Gap of an XYZ ferromagnet at its factorizing field on the honeycomb lattice with a site on every edge

Spins ½ sit on the honeycomb lattice with a site on every edge (each corner site has 3 neighbours; each edge site has 2 neighbours). H sums a term h over the bonds: P + 2Q, where P projects on 3|↑↑⟩ − 5|↓↓⟩ and Q on the singlet. Bound the least nonzero level Δ in the limit of large tori.

All bounds are rounded outwards (lower ones down, upper ones up). The percentage width comes from the printed bounds.

In Pauli matrices, h = 3/4 − (49/68)XX′ − (19/68)YY′ − (1/4)ZZ′ − (2/17)(Z + Z′). The two uniform products of |↑⟩ ± (√15/5)|↓⟩ have zero energy, and overlap by 1/4 per site.

Upper bounds. Call one ground state's spin 0 and the orthogonal spin 1. Then h gives 01 the energy 49/34 and 11 the energy 2/17, with amplitude −19/34 for 01 ↔ 10 and −√15/17 for 01 ↔ 11. Waves of a few flips become orthogonal to both ground states on large tori. One flip spread evenly over all sites costs 12/5 × 15/17 = 36/17. The normalized uniform waves of one flip on corner sites, one flip on edge sites and two on bonds have the matrix [[147/34,−19√6/34,−3√5/17], [−19√6/34,49/17,−√30/17], [−3√5/17,−√30/17,151/34]], whose lowest level gives Δ ≤ 1.97. The best one-flip Bloch wave found gives Δ ≤ 2.06. Bloch waves of all configurations within 1, 2, 3, 4 moves of one flip (11, 29, 81, 249 per cell, 0.05 s) give 1.97, 1.94, 1.94, 1.93, and 91.9% of the best one's weight is on single flips. Allowing up to 5 moves gains nothing in the first 3 digits.

Lower bounds come from H² ≥ γH. In H², products of disjoint bonds are ≥ 0, and adjacent ones obey {h,h′} ≥ −c(h + h′), with c set by the worse parity sector of three spins:
on ↓↑↑, ↑↓↑, ↑↑↓, ↓↓↓: h + h′ = [[43,−34,0,−15], [−34,68,−34,0], [0,−34,43,−15], [−15,0,−15,50]]/34, {h,h′} = [[612,−1462,1381,−885], [−1462,2312,−1462,1020], [1381,−1462,612,−885], [−885,1020,−885,1250]]/1156, c = 0.5260 ≤ 0.526
Also h ≤ h² ≤ 2h. So each bond is left with γ = 1 − 3 × 0.526 ≈ −0.58, which proves nothing.

Knabe's argument squares the star of bonds at each site, which counts each adjacent pair once and each h² twice. The star of 3 at corner sites has gap ≥ 0.978 (a root of 289x³ − 2312x² + 5138x − 3084) and the star of 2 at edge sites has gap ≥ 0.912 (a root of 34x² − 145x + 104). Then each bond is left with γ = 0.978 + 0.912 − 2 ≈ −0.11, which proves nothing.

A semidefinite program instead splits H² − γH, sharing out its nearby products and each P and Q among clusters so that every cluster's operator is ≥ 0:
clusters added | shapes so far | unknown weights | Δ ≥ | seconds
three connected sites | 2 | 4 | 0.212 | 0.01
a site with its neighbours and all their mutual bonds | 3 | 7 | 0.710 | 0.02
all connected sets of 4 | 4 | 16 | 0.791 | 0.03
all connected sets of 5 | 7 | 42 | 0.866 | 0.08
Without the products of disjoint bonds, the last row would give 0.747.

So 0.866 ≤ Δ ≤ 1.93, a width of 55% of the upper bound.